A particle in a wavy disc with the harmonics 4, 5 and 6

A hard wall follows (ρ cos t, ρ sin t), with ρ = 1 + 0.1 cos 4t + 0.05 cos 5t − 0.02 cos 6t. Bound the lowest eigenvalue λ of the continuum −∇² inside.

Bounds, including those on the sums u and v, are rounded outwards (lower ones down, upper ones up). Percentages come from the printed bounds.

The area is 1.00645π, so Faber–Krahn gives λ ≥ 5.746. In polar coordinates, these two sums solve −∇²ψ = k²ψ exactly, for k = 2.4 and 2.54:

u = J₀(2.4r) − 0.04 J₁(2.4r) cos θ + 0.01 J₂(2.4r) cos 2θ − 0.04 J₃(2.4r) cos 3θ + 1.9 J₄(2.4r) cos 4θ + 3.6 J₅(2.4r) cos 5θ − 8.5 J₆(2.4r) cos 6θ + 1.9 J₇(2.4r) cos 7θ − 230 J₈(2.4r) cos 8θ
v = J₀(2.54r) − 0.04 J₁(2.54r) cos θ + 0.04 J₂(2.54r) cos 2θ + 0.04 J₃(2.54r) cos 3θ + 1.7 J₄(2.54r) cos 4θ + 2.3 J₅(2.54r) cos 5θ − 5.3 J₆(2.54r) cos 6θ + 1.8 J₇(2.54r) cos 7θ − 140 J₈(2.54r) cos 8θ

Along the part of the wall that symmetry doesn't repeat, with each term rounded to four decimals and left out if that gives zero:

t | r | u on the wall | v on the wall
0° | 1.130 | −0.1477 − 0.0175 + 0.0047 − 0.0103 + 0.1831 + 0.1005 − 0.0562 + 0.0025 − 0.0530 = 0.0061 | −0.2130 − 0.0154 + 0.0193 + 0.0114 + 0.1960 + 0.0820 − 0.0476 + 0.0034 − 0.0496 = −0.0135
15° | 1.063 | −0.0734 − 0.0187 + 0.0039 − 0.0064 + 0.0750 + 0.0199 − 0.0004 + 0.0167 = 0.0166 | −0.1424 − 0.0171 + 0.0163 + 0.0072 + 0.0807 + 0.0163 − 0.0006 + 0.0156 = −0.0240
30° | 0.927 | 0.0970 − 0.0191 + 0.0020 − 0.0470 − 0.0358 + 0.0187 − 0.0006 + 0.0058 = 0.0210 | 0.0268 − 0.0183 + 0.0085 − 0.0512 − 0.0296 + 0.0160 − 0.0008 + 0.0055 = −0.0431
45° | 0.865 | 0.1808 − 0.0161 + 0.0040 − 0.0737 − 0.0213 + 0.0003 − 0.0068 = 0.0672 | 0.1125 − 0.0157 − 0.0046 − 0.0805 − 0.0176 + 0.0004 − 0.0064 = −0.0119
60° | 0.955 | 0.0599 − 0.0108 − 0.0021 + 0.0071 − 0.0522 + 0.0237 − 0.0221 + 0.0004 + 0.0073 = 0.0112 | −0.0108 − 0.0103 − 0.0087 − 0.0081 − 0.0567 + 0.0196 − 0.0189 + 0.0006 + 0.0069 = −0.0864
75° | 1.098 | −0.1135 − 0.0048 − 0.0040 + 0.0068 + 0.0835 + 0.0857 − 0.0020 + 0.0214 = 0.0731 | −0.1808 − 0.0043 − 0.0165 − 0.0077 + 0.0896 + 0.0701 − 0.0028 + 0.0200 = −0.0324
90° | 1.120 | −0.1371 − 0.0047 + 0.1779 + 0.0535 − 0.0496 = 0.0400 | −0.2031 − 0.0192 + 0.1906 + 0.0454 − 0.0463 = −0.0326
105° | 1.002 | 0.0004 + 0.0054 − 0.0037 − 0.0056 + 0.0614 − 0.0569 + 0.0011 + 0.0106 = 0.0127 | −0.0702 + 0.0050 − 0.0157 + 0.0064 + 0.0665 − 0.0468 + 0.0015 + 0.0099 = −0.0434
120° | 0.905 | 0.1260 + 0.0112 − 0.0019 − 0.0063 − 0.0433 − 0.0186 − 0.0163 − 0.0003 + 0.0048 = 0.0553 | 0.0562 + 0.0108 − 0.0083 + 0.0072 − 0.0472 − 0.0154 − 0.0140 − 0.0004 + 0.0046 = −0.0065
135° | 0.935 | 0.0856 + 0.0155 − 0.0048 − 0.0971 + 0.0305 − 0.0005 − 0.0125 = 0.0167 | 0.0152 + 0.0149 + 0.0055 − 0.1056 + 0.0252 − 0.0007 − 0.0118 = −0.0573
150° | 1.013 | −0.0140 + 0.0178 + 0.0022 − 0.0639 + 0.0537 + 0.0308 + 0.0011 + 0.0116 = 0.0393 | −0.0844 + 0.0166 + 0.0091 − 0.0691 + 0.0442 + 0.0263 + 0.0015 + 0.0108 = −0.0450
165° | 1.037 | −0.0429 + 0.0193 + 0.0038 + 0.0061 + 0.0691 − 0.0178 + 0.0004 + 0.0138 = 0.0518 | −0.1127 + 0.0178 + 0.0160 − 0.0068 + 0.0745 − 0.0146 + 0.0005 + 0.0129 = −0.0124
180° | 1.030 | −0.0344 + 0.0202 + 0.0044 + 0.0085 + 0.1350 − 0.0668 − 0.0337 − 0.0014 − 0.0262 = 0.0056 | −0.1044 + 0.0187 + 0.0184 − 0.0095 + 0.1458 − 0.0549 − 0.0288 − 0.0019 − 0.0246 = −0.0412

A fine grid with a bound on the second derivative proves u ≥ 0.0055 and v ≤ −0.0063 on the whole wall. As v(0) = 1, a nodal domain of v lies inside, so λ ≤ 2.54² = 6.4516. If u were negative somewhere inside, that nodal domain would have the level 2.4², and so by Faber–Krahn an area of at least 1.004π. For r ≤ 0.1, |Jₘ(x)| ≤ (x/2)ᵐ/m! gives u ≥ J₀(0.24) − 0.005 > 0. The remaining area 0.99645π is too small. So u is positive, and by Barta λ ≥ 2.4² = 5.76. Linear programs for the coefficients, which must leave a margin for the gaps in the grid, give:

highest order | lower | upper | gap/upper | time
0 | 4.50 | 7.75 | 42% | 0.2 s
1 | 4.56 | 7.39 | 38% | 0.3 s
2 | 4.73 | 7.23 | 35% | 0.3 s
4 | 5.40 | 6.72 | 20% | 0.5 s
7 | 5.78 | 6.42 | 10% | 0.7 s
11 | 5.96 | 6.22 | 4.2% | 0.8 s
17 | 6.048 | 6.136 | 1.4% | 1.1 s

The best lower bound, 6.048, beats Faber–Krahn by 5.3%.